Borromean windows of AABB and its parts, in Yukawa wells

Particles move in the three-dimensional continuum at zero total momentum, with H = Σkᵢpᵢ² + gΣxᵢⱼ v(rᵢⱼ), p = −i∇ and v(r) = −exp(−r)/r. Here k = ħ²/2m is 1/3 for A and 1 for B, and x is 0.5 for AA, 1 for AB and 0 for BB. Like particles are bosons. For AAB, ABB and AABB, numbered as written, bound the critical g above which H has negative spectrum. Which can be bound while none of their parts is?

Bounds are rounded outwards (lower ones down, upper ones up), which can only narrow a proved window. The table's ratios come from the printed bounds, and are also rounded outwards.

Counting nodes at zero energy shows that p² + gv first binds at g₀ ∈ [1.6798, 1.6799]. So a pair binds at g₀(kᵢ + kⱼ)/x, which is in [2.239, 2.240] for AA and [2.239, 2.240] for AB.
If the kinetic energy T is at least Σaᵢⱼpᵢⱼ², with each pᵢⱼ conjugate to rᵢⱼ, then H ≥ 0 for g ≤ g₀ min(a/x). The naive shares (kᵢ + kⱼ)/(number of bodies − 1) drop each pair's overall motion, and Hall and Post's (kᵢ + kⱼ)(mᵢ + mⱼ)/Σm do not. Better still, take a simplex with squared edges Dᵢⱼ, put (Dⱼₗ − Dᵢₗ)/2Dᵢⱼ of each spectator's pₗ into pᵢⱼ, match T whenever pᵢ = −pⱼ and the rest vanish, and tune D until a is nearly proportional to x. Shares and their equations are exact rationals, used unrounded, and decimals of a/x are rounded down. In the other direction, a trial state has negative energy above g = ⟨T⟩/⟨−Σxv⟩.

AAB. For AA and AB, the naive a/x = (2/3, 2/3) gives 1.119, and Hall and Post's (8/7, 16/21) gives 1.279. Edges D₁₂ = 8 and D₁₃ = 11 give p₁₂ = (p₁ − p₂)/2 and p₁₃ = (p₁ − p₃)/2 + (3/22)p₂. Matching needs
a₁₂ + (32/121) a₁₃ = 2/3
(1/4) a₁₂ + (170/121) a₁₃ = 4/3
so T = (106/243) p₁₂² + (847/972) (p₁₃² + p₂₃²). Now a/x ≥ (0.8724, 0.8713), and nothing binds up to 1.463. A Gaussian with ⟨r²⟩ ≈ (3.25, 4.35) has ⟨T⟩ ≤ 1.204 and ⟨Σxv⟩ ≤ −0.5088, so its energy is negative from g = 2.367.

ABB. For AB, the naive a/x = 2/3 gives 1.119, and Hall and Post's 16/15 gives 1.791. Edges D₁₂ = 35 and D₂₃ = 61 give p₁₂ = (p₁ − p₂)/2 + (13/35)p₃ and p₂₃ = (p₂ − p₃)/2. Matching needs
1.0165 a₁₂ + (1/4) a₂₃ ≈ 1.333
1.5188 a₁₂ + a₂₃ ≈ 2
so T ≈ 1.309 (p₁₂² + p₁₃²) + 0.01260 p₂₃². Now a/x ≥ 1.308, and nothing binds up to 2.197. A Gaussian with ⟨r²⟩ ≈ (4.05, 7.07) has ⟨T⟩ ≤ 1.459 and ⟨Σxv⟩ ≤ −0.4102, so its energy is negative from g = 3.557.

AABB. For AA and AB, the naive a/x = (4/9, 4/9) gives 0.746, and Hall and Post's (1, 2/3) gives 1.119. Edges D₁₂ = 14, D₁₃ = 24 and D₃₄ = 38 give p₁₂ = (p₁ − p₂)/2, p₁₃ = (p₁ − p₃)/2 + (5/24)p₂ + (7/24)p₄ and p₃₄ = (p₃ − p₄)/2. Matching needs
a₁₂ + (49/144) a₁₃ = 2/3
(1/4) a₁₂ + (149/96) a₁₃ + (1/4) a₃₄ = 4/3
(361/144) a₁₃ + a₃₄ = 2
so T = (48/121) p₁₂² + (96/121) (p₁₃² + p₁₄² + p₂₃² + p₂₄²) + (4/363) p₃₄². Now a/x ≥ (0.7933, 0.7933), and nothing binds up to 1.332. A Gaussian with ⟨r²⟩ ≈ (2.67, 4.39, 6.91) has ⟨T⟩ ≤ 1.965 and ⟨Σxv⟩ ≤ −0.9089, so its energy is negative from g = 2.162.

Sums of correlated Gaussians (their number and time in brackets) give upper bounds. A cluster also has negative spectrum once any part of it does, which gives the better upper bound 2.240 for ABB (from AB). The last column is the critical g relative to the g at which one of the cluster's pairs first binds, so it is at most 1.
cluster | critical g ≥ | ≤, small basis | ≤, large basis | ratio
AAB | 1.463 | 1.810 (8, 0.2 s) | 1.783 (32, 1.2 s) | [0.653, 0.797]
ABB | 2.197 | 2.261 (8, 0.1 s) | 2.245 (32, 0.7 s) | [0.980, 1.000]
AABB | 1.332 | 1.689 (10, 0.3 s) | 1.670 (48, 9.8 s) | [0.594, 0.746]
AAB is bound with no bound part for 1.783 < g ≤ 2.239. For ABB no window below the pair's 2.239 is proved. AABB has negative spectrum before any pair does, but AAB is only excluded up to 1.463, so which of them binds first is undecided.